The saturation field of the extended Hubbard model of poly(vinylidene m-phenylene)

An infinite chain of C8H6 units is modelled by one π orbital on each of the sites A, B, C, D, E, F, G, L (carbon). Each cell's bonds, with the far end's cell offset in brackets, are of five types:
  α: A–B, with t = 2.6
  β: C–D, D–E, with t = 2.4
  γ: C–L, E–F, with t = 2.4
  δ: F–G, G–L, with t = 2.4
  ζ: A–C, E–A(1), with t = 2.2
Coordination numbers are 3 for A, C and E, 1 for B, and 2 for D, F, G and L.

  H = Σ_bonds [−t T_ij + V q_i q_j] + Σ_sites (U/2) q_i²,

with T_ij = Σ_σ (c†_iσ c_jσ + h.c.) and q_i = n_i − 1. Here V = 1 and U = 5. Energies are in eV. There is n = 1 electron per site. A field adds −ω times the total Sᶻ. What is the least ω = ω_c at which the state with all spins up is a ground state?

Bounds are rounded outwards (lower ones down, upper ones up), and Lanczos's values of Δ up. Percentages come from the printed bounds.

A lower bound on ω_c. The polarized state cannot hop, and is an eigenstate of H with energy 0 per site. If one flipped spin changes H by Δ, a dilute gas of them wins for ω < −Δ. Apply −3 S⁻_A + S⁻_B + 3 S⁻_C − 2 S⁻_D + 3 S⁻_E − S⁻_F + S⁻_G − S⁻_L, summed over the cells R with phase exp(ikR) at k = 0. Lanczos's recursion from this state has the diagonal elements 0, 4, ≈4.9607, ≈5.0416, ≈4.8877 and squared couplings 48752/875, ≈34.993, ≈39.293, ≈25.060. Numbers marked ≈ are rounded from exact fractions, which the later steps use. Two vectors give Δ = 2 − √(4 + 48752/875) ≤ −5.7276, and further ones −6.9519, −7.3731 and −7.4771.
A larger basis has every configuration, up to translation, that H reaches in a few steps from a flip within one site. With 144 of them, the lowest Δ is about −7.536 at k = 0, −7.521 at π/6, −7.478 at π/3, −7.406 at π/2, −7.307 at 2π/3, −7.183 at 5π/6 and −7.052 at π. At k = 0 the proved bounds are:
steps | configurations | ω_c is at least
1 | 26 | 5.7478
2 | 52 | 6.9637
3 | 82 | 7.3981
4 | 112 | 7.4981
6 | 176 | 7.5481
9 | 272 | 7.5543
12 | 368 | 7.5545
The flip can also fall apart. A hole at k = 0 changes H by at most −3.2124, and a distant down electron at k = 0 by at most −3.2124, so ω_c ≥ 6.4248, which is no better.

An upper bound. Spread the terms of one cell of H − ωSᶻ over equivalent places in a cluster operator h, or in several (I, II, …). The whole is then a positive sum of symmetric copies of these, so if all spins up is lowest in each, it is an exact ground state. The table has the least ω for which this was proved, with each type of term's total shared equally and with the shares optimized. In equal sharing, each of several clusters counts once for every symmetric copy that it has per cell. The equivalent sites are C ~ E and F ~ L. Sites are named by position, so B1 is site B of cell 1.
row | sites | bonds | equal weights | optimized | excess over 7.5545 | seconds
(a) | C0 D0 L0; A0 B0 C0; F0 G0 L0 | 1β 1γ; 1α 1ζ; 2δ | 11.643 | 9.457 | 25% | 0.5
(b) | C0 G0 L0; A0 B0 C0; C0 D0 E0 | 1γ 1δ; 1α 1ζ; 2β | 10.366 | 9.277 | 23% | 0.4
(c) | C0 D0 G0 L0; A0 B0 C0 L0 | 1β 1γ 1δ; 1α 1γ 1ζ | 9.820 | 9.180 | 22% | 0.5
(d) | A0 C0 D0 L0; C0 F0 G0 L0; E0 A1 B1 C1 | 1β 1γ 1ζ; 1γ 2δ; 1α 2ζ | 13.323 | 8.594 | 14% | 1
(e) | A0 B0 C0 D0 L0; C0 D0 F0 G0 L0 | 1α 1β 1γ 1ζ; 1β 1γ 2δ | 10.646 | 8.561 | 13% | 2
(f) | A0 C0 D0 G0 L0; A0 B0 C0 D0 L0 | 1β 1γ 1δ 1ζ; 1α 1β 1γ 1ζ | 9.447 | 8.545 | 13% | 1
(g) | A0 B0 C0 D0 G0 L0 | 1α 1β 1γ 1δ 1ζ | 8.482 | 8.482 | 12% | 0.6
(h) | A0 B0 C0 D0 F0 G0 L0 | 1α 1β 1γ 2δ 1ζ | 9.322 | 8.386 | 11% | 4
(i) | D0 E0 F0 G0 A1 B1 C1 | 1α 1β 1γ 1δ 2ζ | 10.978 | 8.128 | 7.6% | 4

Row (a), with sites numbered from 1 as listed, has bonds β 12, γ 13 in I, α 12, ζ 13 in II and δ 12 23 in III. At ω = 9.46, take
  h on I = −4.8 T_12 − 4.8 T_13 + 2.763 q_1² + 2.5 q_2² + 5.149 q_3² + 2 q_1 q_2 + 2 q_1 q_3 − 11.626 Sᶻ_1 − 9.46 Sᶻ_2 − 10.759 Sᶻ_3.
  h on II = −2.6 T_12 − 4.4 T_13 + 2.5 q_1² + 2.5 q_2² + 2.237 q_3² + q_1 q_2 + 2 q_1 q_3 − 9.46 Sᶻ_1 − 9.46 Sᶻ_2 − 7.294 Sᶻ_3.
  h on III = −4.8(T_12 + T_23)/2 − 0.149(q_1² + q_3²)/2 + 2.5 q_2² + 2(q_1 q_2 + q_2 q_3)/2 − 8.161(Sᶻ_1 + Sᶻ_3)/2 − 9.46 Sᶻ_2.
All spins up has −15.9225, −13.107 and −8.8105. With Sᶻ lower by ½, 1, 3/2, … the lowest levels exceed that by about 1.75, 0.004, 7.09, 10.08, 22.80, 31.85 on I; 1.56, 0.004, 6.15, 9.02, 19.16, 26.21 on II; 0.30, 0.003, 1.97, 4.12, 12.05, 17.62 on III. So ω_c ≤ 9.46. The table's 9.457 has a separate certificate, not shown, with less rounded coefficients.

Row (b) has bonds γ 13, δ 23 in I, α 12, ζ 13 in II and β 12 23 in III. At ω = 9.28, take
  h on I = −4.8 T_13 − 4.8 T_23 − 0.538 q_1² + 5 q_3² + 2.5 q_2² + 2 q_1 q_3 + 2 q_2 q_3 − 6.159 Sᶻ_1 − 18.56 Sᶻ_3 − 9.28 Sᶻ_2.
  h on II = −2.6 T_12 − 4.4 T_13 + 2.5 q_1² + 2.5 q_2² + 3.139 q_3² + q_1 q_2 + 2 q_1 q_3 − 9.28 Sᶻ_1 − 9.28 Sᶻ_2 − 6.734 Sᶻ_3.
  h on III = −4.8(T_12 + T_23)/2 + 2.399(q_1² + q_3²)/2 + 2.5 q_2² + 2(q_1 q_2 + q_2 q_3)/2 − 5.667(Sᶻ_1 + Sᶻ_3)/2 − 9.28 Sᶻ_2.
All spins up has −16.9995, −12.647 and −7.4735. The levels exceed that by about 0.35, 0.004, 4.60, 7.87, 23.56, 34.00 on I; 1.78, 0.003, 6.06, 8.72, 18.64, 25.29 on II; 0.80, 0.002, 1.90, 2.40, 10.24, 14.95 on III. So ω_c ≤ 9.28. The table's 9.277 has a separate certificate.

Row (g) has bonds α 12, β 34, γ 36, δ 56, ζ 13. At ω = 8.49, take
  h = −2.6 T_12 − 4.8 T_34 − 4.8 T_36 − 4.8 T_56 − 4.4 T_13 + 2.5 q_1² + 2.5 q_2² + 5 q_3² + 2.5 q_4² + 5 q_6² + 2.5 q_5² + q_1 q_2 + 2 q_3 q_4 + 2 q_3 q_6 + 2 q_5 q_6 + 2 q_1 q_3 − 8.49 Sᶻ_1 − 8.49 Sᶻ_2 − 16.98 Sᶻ_3 − 8.49 Sᶻ_4 − 16.98 Sᶻ_6 − 8.49 Sᶻ_5.
All spins up has −33.96. The levels exceed that by about 1.42, 0.01, 3.44, 4.18, 8.24, 10.07, 16.86, 21.18, 31.97, 39.63, 56.18, 67.92. So ω_c ≤ 8.49. The table's 8.482 has a separate certificate.

Row (i) is best, and equal weights reach only 8.482. Result: 7.5545 ≤ ω_c ≤ 8.128 eV. So no larger complex can lie more than 0.5735 per flip below the best of the trial states. The upper bound comes from row (i), by a separate certificate that is not shown.